Both bounds from the moments of r₁₂: masses 2 and 1 with the repulsion 1/(6r²)

In the 3D continuum, two particles around a fixed centre have, in scaled units,
H = p₁²/4 + p₂²/2 − 1/r₁ − 1/r₂ + V, with V = 1/(6r₁₂²).
Bound the lowest energy E.

Final and intermediate bounds are rounded outwards (lower ones down, upper ones up), with their terms rounded in the safe direction and Δ down. Gaps come from the printed bounds.

1. The bare state. Without V the ground state is φ = exp(−2r₁ − r₂), at −3/2, and the next level is 3/8 higher. That alone gives E ≥ −1.5. Convolving the two clouds gives u = r₁₂ the density −(128u/27 − 64u²/9)e^(−2u) + (128u/27 + 32u²/9)e^(−4u), so
⟨1/u²⟩ = 40/9 − (128/27)·ln(2) ≈ 1.15841, ⟨1/u⟩ = 22/27, ⟨u⟩ = 185/108, ⟨u²⟩ = 15/4, ⟨u³⟩ = 1439/144, ⟨u⁴⟩ = 1005/32, ⟨u⁵⟩ = 43705/384, ⟨u⁶⟩ = 29925/64.

2. Lower bounds. For any f(u), write ⟨f⟩φ as fφ plus a part orthogonal to φ. A state's overlap with the first is limited by its ⟨V⟩, and with the second by its excitation energy, through Cauchy–Schwarz. So E ≥ −3/2 + Δ whenever 0 < Δ < 3/8 and ⟨f⟩²/Δ ≥ ⟨f²/V⟩ + Var f/(3/8 − Δ).
f = 1 is Bazley's choice: ⟨1/V⟩ ≤ 22.5 allows Δ = 0.0444, so E ≥ −1.4556.
f = 1 − 0.24u: f² = 1 − 0.48u + 0.0576u², ⟨f⟩ ≥ 0.58888, ⟨f²/V⟩ ≤ 4.574 and Var f ≤ 0.04699. As 0.58888²/0.0733 ≥ 4.574 + 0.04699/(3/8 − 0.0733), E ≥ −1.4267.
f = 1 − 0.47u + 0.054u²: f² = 1 − 0.94u + 0.3289u² − 0.05076u³ + 0.002916u⁴, ⟨f⟩ ≥ 0.39740, ⟨f²/V⟩ ≤ 1.6335 and Var f ≤ 0.04960. As 0.39740²/0.0874 ≥ 1.6335 + 0.04960/(3/8 − 0.0874), E ≥ −1.4126.

3. Upper bounds. The trial state g(u)φ lies ⟨(3/4)g′² + Vg²⟩/⟨g²⟩ above −3/2.
g = 1: E ≤ −3/2 + 0.19307 ≤ −1.3069.
g = 1 + 0.35u: g² = 1 + 0.7u + 0.1225u² and g′² = 0.1225, so E ≤ −3/2 + (0.09188 + 0.30855)/2.6584 ≤ −1.3493.
g = 1 + 0.5u − 0.04u²: g² = 1 + u + 0.17u² − 0.04u³ + 0.0016u⁴ and g′² = 0.25 − 0.08u + 0.0064u², so E ≤ −3/2 + (0.1028 + 0.34679)/3.0009 ≤ −1.3501.

Result: −1.4126 ≤ E ≤ −1.3501. Relative to the trial energy's rise above step 1, 0.1499, the gaps are 70.4% (constant f), 51.1% (linear f) and 41.7% (quadratic f).

Second case. Two particles around a fixed centre have, in scaled units,
H = p₁²/4 + p₂²/2 − 1/r₁ − 1/r₂ + V, with V = 1/(10r₁₂²).

1. The bare state. As in the last case.

2. Lower bounds. Now E ≥ −3/2 + Δ whenever 0 < Δ < 3/8 and ⟨f⟩²/Δ ≥ ⟨f²/V⟩ + Var f/(3/8 − Δ).
f = 1 is Bazley's choice: ⟨1/V⟩ ≤ 37.5 allows Δ = 0.02666, so E ≥ −1.47334.
f = 1 − 0.25u: f² = 1 − 0.5u + 0.0625u², ⟨f⟩ ≥ 0.57175, ⟨f²/V⟩ ≤ 7.1637 and Var f ≤ 0.05099. As 0.57175²/0.04467 ≥ 7.1637 + 0.05099/(3/8 − 0.04467), E ≥ −1.45533.
f = 1 − 0.48u + 0.056u²: f² = 1 − 0.96u + 0.3424u² − 0.05376u³ + 0.003136u⁴, ⟨f⟩ ≥ 0.38777, ⟨f²/V⟩ ≤ 2.5780 and Var f ≤ 0.05045. As 0.38777²/0.05496 ≥ 2.5780 + 0.05045/(3/8 − 0.05496), E ≥ −1.44504.

3. Upper bounds. The trial state g(u)φ lies ⟨(3/4)g′² + Vg²⟩/⟨g²⟩ above −3/2.
g = 1: E ≤ −3/2 + 0.11585 = −1.38415.
g = 1 + 0.2u: g² = 1 + 0.4u + 0.04u² and g′² = 0.04, so E ≤ −3/2 + (0.03 + 0.15244)/1.8351 ≤ −1.40058.
g = 1 + 0.27u − 0.024u²: g² = 1 + 0.54u + 0.0249u² − 0.01296u³ + 0.000576u⁴ and g′² = 0.0729 − 0.02592u + 0.002304u², so E ≤ −3/2 + (0.02786 + 0.16033)/1.9069 ≤ −1.40131.

Result: −1.44504 ≤ E ≤ −1.40131. Relative to the trial energy's rise above step 1, 0.09869, the gaps are 73.0% (constant f), 54.7% (linear f) and 44.3% (quadratic f).

Third case. Two particles around a fixed centre have, in scaled units,
H = p₁²/4 + p₂²/2 − 1/r₁ − 1/r₂ + V, with V = 1/(20r₁₂²).

1. The bare state. Without V the ground state is φ = exp(−2r₁ − r₂), at −3/2, and the next level is 3/8 higher. That alone gives E ≥ −1.5. Convolving the two clouds gives u = r₁₂ the density −(128u/27 − 64u²/9)e^(−2u) + (128u/27 + 32u²/9)e^(−4u), so
⟨1/u²⟩ = 40/9 − (128/27)·ln(2) ≈ 1.1584134, ⟨1/u⟩ = 22/27, ⟨u⟩ = 185/108, ⟨u²⟩ = 15/4, ⟨u³⟩ = 1439/144, ⟨u⁴⟩ = 1005/32, ⟨u⁵⟩ = 43705/384, ⟨u⁶⟩ = 29925/64.

2. Lower bounds. Now E ≥ −3/2 + Δ whenever 0 < Δ < 3/8 and ⟨f⟩²/Δ ≥ ⟨f²/V⟩ + Var f/(3/8 − Δ).
f = 1 is Bazley's choice: ⟨1/V⟩ ≤ 75 allows Δ = 0.01333, so E ≥ −1.48667.
f = 1 − 0.25u: f² = 1 − 0.5u + 0.0625u², ⟨f⟩ ≥ 0.57175, ⟨f²/V⟩ ≤ 14.328 and Var f ≤ 0.05099. As 0.57175²/0.02258 ≥ 14.328 + 0.05099/(3/8 − 0.02258), E ≥ −1.47742.
f = 1 − 0.5u + 0.06u²: f² = 1 − u + 0.37u² − 0.06u³ + 0.0036u⁴, ⟨f⟩ ≥ 0.36851, ⟨f²/V⟩ ≤ 4.6327 and Var f ≤ 0.05222. As 0.36851²/0.02839 ≥ 4.6327 + 0.05222/(3/8 − 0.02839), E ≥ −1.47161.

3. Upper bounds. The trial state g(u)φ lies ⟨(3/4)g′² + Vg²⟩/⟨g²⟩ above −3/2.
g = 1: E ≤ −3/2 + 0.057921 ≤ −1.44207.
g = 1 + 0.09u: g² = 1 + 0.18u + 0.0081u² and g′² = 0.0081, so E ≤ −3/2 + (0.006075 + 0.065660)/1.3387 ≤ −1.44641.
g = 1 + 0.13u − 0.013u²: g² = 1 + 0.26u − 0.0091u² − 0.00338u³ + 0.000169u⁴ and g′² = 0.0169 − 0.00676u + 0.000676u², so E ≤ −3/2 + (0.005892 + 0.067801)/1.3827 ≤ −1.44670.

Result: −1.47161 ≤ E ≤ −1.44670. Relative to the trial energy's rise above step 1, 0.0533, the gaps are 75.0% (constant f), 57.6% (linear f) and 46.7% (quadratic f).